Order of two Bloch levels at k = (0, 1, 0) in a body-centred orthorhombic lattice with space group Iba2

A particle in the infinite continuum has H = −∇² + V, with

V = 2 C₁ + C₂ + C₃
C₁ = cos x cos y
C₂ = sin 2x sin y cos z
C₃ = cos x cos y sin 2z

The coordinates are the phases bᵢ·r of the conventional cell's reciprocal basis, so ∇² = ∂x² + 0.75∂y² + 1.25∂z², with energies in units of ħ²b₁²/2m. Reciprocal vectors G = (h, j, l) have integer entries with h + j + l even, and |G|² = h² + 0.75j² + 1.25l².

At Bloch vector k = (0, 1, 0), sector A is even under (x, y, z) → (−x, y, z + π), and odd under (−x, −y, z). Sector B is even under (−x, y, z + π) and (−x, −y, z). Bound their lowest levels, E_A and E_B, and Δ = E_B − E_A.

Bounds are rounded outwards (lower ones down, upper ones up). Percentages and bounds on Δ come from the printed numbers.

Term by term V ≥ −(2×1 + 1×1 + 1×1) = −4, and subdividing the cell proves V ≥ v = −3.01.

Sector A has symmetrized waves of kinetic energy 0.75, 3, 3, …, of which 16 are needed.

function | kinetic energy t | mean square
f₁ = sin y | 0.75 | 1/2
f₂ = sin x cos y cos z | 3 | 1/8
f₃ = cos x sin 2y | 4 | 1/4
f₄ = cos 2x sin y | 4.75 | 1/4
f₅ = sin 2x cos z | 5.25 | 1/4
f₆ = sin y sin 2z | 5.75 | 1/4
f₇ = sin 3y | 6.75 | 1/2
f₈ = sin 2x cos 2y cos z | 8.25 | 1/8
f₉ = sin x cos 3y cos z | 9 | 1/8
f₁₀ = cos x sin 2y sin 2z | 9 | 1/8
f₁₁ = cos 2x sin y sin 2z | 9.75 | 1/8
f₁₂ = cos 2x sin 3y | 10.75 | 1/4
f₁₃ = sin 3x cos y cos z | 11 | 1/8
f₁₄ = sin 3y sin 2z | 11.75 | 1/4
f₁₅ = cos 2x sin 3y sin 2z | 15.75 | 1/8
f₁₆ = sin 3x cos 3y cos z | 17 | 1/8

C₁f₁ = (1/2) f₃
C₂f₁ = (1/2) f₅ − (1/2) f₈
C₃f₁ = (1/2) f₁₀
Vf₁ = f₃ + 0.5 f₅ − 0.5 f₈ + 0.5 f₁₀
C₁f₃ = (1/4) f₁ + (1/4) f₄ + (1/4) f₇ + (1/4) f₁₂
C₂f₃ = (1/4) f₂ − (1/4) f₉ + (1/4) f₁₃ − (1/4) f₁₆
C₃f₃ = (1/4) f₆ + (1/4) f₁₁ + (1/4) f₁₄ + (1/4) f₁₅
Vf₃ = 0.5 f₁ + 0.25 f₂ + 0.5 f₄ + 0.25 f₆ + 0.5 f₇ − 0.25 f₉ + 0.25 f₁₁ + 0.5 f₁₂ + 0.25 f₁₃ + 0.25 f₁₄ + 0.25 f₁₅ − 0.25 f₁₆

So f₁ has energy θ = 0.75, and squared couplings (after normalization) w₃ = 1²/2 = 0.5, w₅ = 0.5²/2 = 0.125, w₈ = 0.5²/4 = 0.0625 and w₁₀ = 0.5²/4 = 0.0625. Orthogonal to f₁ and f₃, H ≥ t + v ≥ 3 − 3.01 = −0.01. So E = −0.021 is a lower bound if the Schur complement of H − E on f₁ and f₃ is nonnegative. Each other function lowers that by at most the product of its couplings over t + v − E, which leaves 1/2 × [[a, b], [b, c]], with
a = 0.771 − 0.125/2.261 − 0.0625/5.261 − 0.0625/6.011 ≥ 0.6934
c = 2.0105 − 0.015625/0.011 − 0.125/1.761 − 0.03125/2.761 − 0.25/3.761 − 0.015625/6.011 − 0.015625/6.761 − 0.125/7.761 − 0.015625/8.011 − 0.03125/8.761 − 0.015625/12.761 − 0.015625/14.011 ≥ 0.4123
b = 0.5
As a > 0 and ac ≥ b², E_A ≥ −0.021. From above, f₁ + u f₃ has energy (0.75 + u + 2 u²)/(1 + 0.5 u²), and u = −0.29 gives E_A ≤ 0.603.

Sector B starts at t = 0.75, 1, 3, …, of which eleven are needed.

function | t | mean square
g₁ = cos y | 0.75 | 1/2
g₂ = cos x | 1 | 1/2
g₃ = sin x sin y cos z | 3 | 1/8
g₄ = cos x cos 2y | 4 | 1/4
g₅ = cos 2x cos y | 4.75 | 1/4
g₆ = cos y sin 2z | 5.75 | 1/4
g₇ = cos x sin 2z | 6 | 1/4
g₈ = sin 2x sin 2y cos z | 8.25 | 1/8
g₉ = cos x cos 2y sin 2z | 9 | 1/8
g₁₀ = cos 2x cos y sin 2z | 9.75 | 1/8
g₁₁ = sin 3x sin y cos z | 11 | 1/8

C₁g₁ = (1/2) g₂ + (1/2) g₄
C₂g₁ = (1/2) g₈
C₃g₁ = (1/2) g₇ + (1/2) g₉
Vg₁ = g₂ + g₄ + 0.5 g₇ + 0.5 g₈ + 0.5 g₉
C₁g₂ = (1/2) g₁ + (1/2) g₅
C₂g₂ = (1/2) g₃ + (1/2) g₁₁
C₃g₂ = (1/2) g₆ + (1/2) g₁₀
Vg₂ = g₁ + 0.5 g₃ + g₅ + 0.5 g₆ + 0.5 g₁₀ + 0.5 g₁₁

Here θ = 0.75, and w₂ = 1² = 1, w₄ = 1²/2 = 0.5, w₇ = 0.5²/2 = 0.125, w₈ = 0.5²/4 = 0.0625 and w₉ = 0.5²/4 = 0.0625. Keeping g₁ and g₂, with E = −0.53 below 3 − 3.01:
a = 1.28 − 0.5/1.52 − 0.125/3.52 − 0.0625/5.77 − 0.0625/6.52 ≥ 0.895
c = 1.53 − 0.0625/0.52 − 0.5/2.27 − 0.125/3.27 − 0.0625/7.27 − 0.0625/8.52 ≥ 1.135
b = 1
As a > 0 and ac ≥ b², E_B ≥ −0.53. From above, g₁ + u g₂ has energy (0.75 + 2 u + u²)/(1 + u²), and u = −0.88 gives E_B ≤ −0.13.

So far −1.133 ≤ Δ ≤ −0.109, which already puts B lower. Now let P project on a sector's n functions of least kinetic energy, listed above or not. Ritz's upper bound ignores the rest. Schur's lower bound keeps the couplings to them, but lowers V to −3.01 among them. Aronszajn's lowers W = V + 3.01 ≥ 0 to WP(PWP)⁻¹PW, and also bounds the second level, which Temple's inequality needs.

sector | n | Ritz (upper) | Schur | Aronszajn | Temple | (upper − best lower)/splitting | time
A | 1 | 0.75 | −0.02 | −0.02 | no bound | 89% | 4 ms
A | 3 | 0.75 | 0.09 | 0.18 | −0.18 | 66% | 4 ms
A | 7 | 0.572 | 0.536 | 0.538 | 0.485 | 3.9% | 5 ms
A | 16 | 0.5523 | 0.5477 | 0.5480 | 0.5350 | 0.50% | 6 ms
A | 36 | 0.549072 | 0.548981 | 0.548983 | 0.548344 | 0.010% | 9 ms
A | 82 | 0.5489963 | 0.5489943 | 0.5489943 | 0.5489700 | 0.00023% | 19 ms
B | 1 | 0.75 | −2.36 | −2.04 | no bound | 323% | 3 ms
B | 4 | −0.14 | −0.49 | −0.44 | −0.90 | 35% | 2 ms
B | 10 | −0.291 | −0.323 | −0.321 | −0.393 | 3.5% | 4 ms
B | 23 | −0.3125 | −0.3140 | −0.3140 | −0.3209 | 0.17% | 7 ms
B | 51 | −0.313649 | −0.313711 | −0.313709 | −0.314281 | 0.0070% | 12 ms
B | 113 | −0.31370414 | −0.31370426 | −0.31370426 | −0.31370621 | 1.4×10⁻⁵% | 31 ms

Hence −0.86270056 ≤ Δ ≤ −0.86269844, and B is lower. Among all the levels at this k (uncertified), E_A is band 3 and E_B is band 1.

First-order perturbation theory gives Δ = 0, missing the splitting. Second order gives 0.75 − 0.5/3.25 − 0.125/4.5 − 0.0625/7.5 − 0.0625/8.25 ≈ 0.55247 for A, which is provably too high, by about 0.40% of |Δ|. For B it gives 0.75 − 1/0.25 − 0.5/3.25 − 0.125/5.25 − 0.0625/7.5 − 0.0625/8.25 ≈ −3.44356, which is provably too low, by about 363% of |Δ|.

Against E_B ≈ −0.31370, at n = 10 the Ritz value, −0.29106, is 0.02264 too high and the Schur bound, −0.32212, is 0.00842 too low. The omitted part of the state has mean kinetic energy 9.2 and mean potential −0.8 (uncertified), where the bound assumes −3.01. Giving every omitted function the least of their kinetic energies, 6.75, makes the Schur bound −0.34048, which multiplies its error by 3.2. Using the floor −4 instead makes the Schur bound −0.32816, which multiplies its error by 1.7.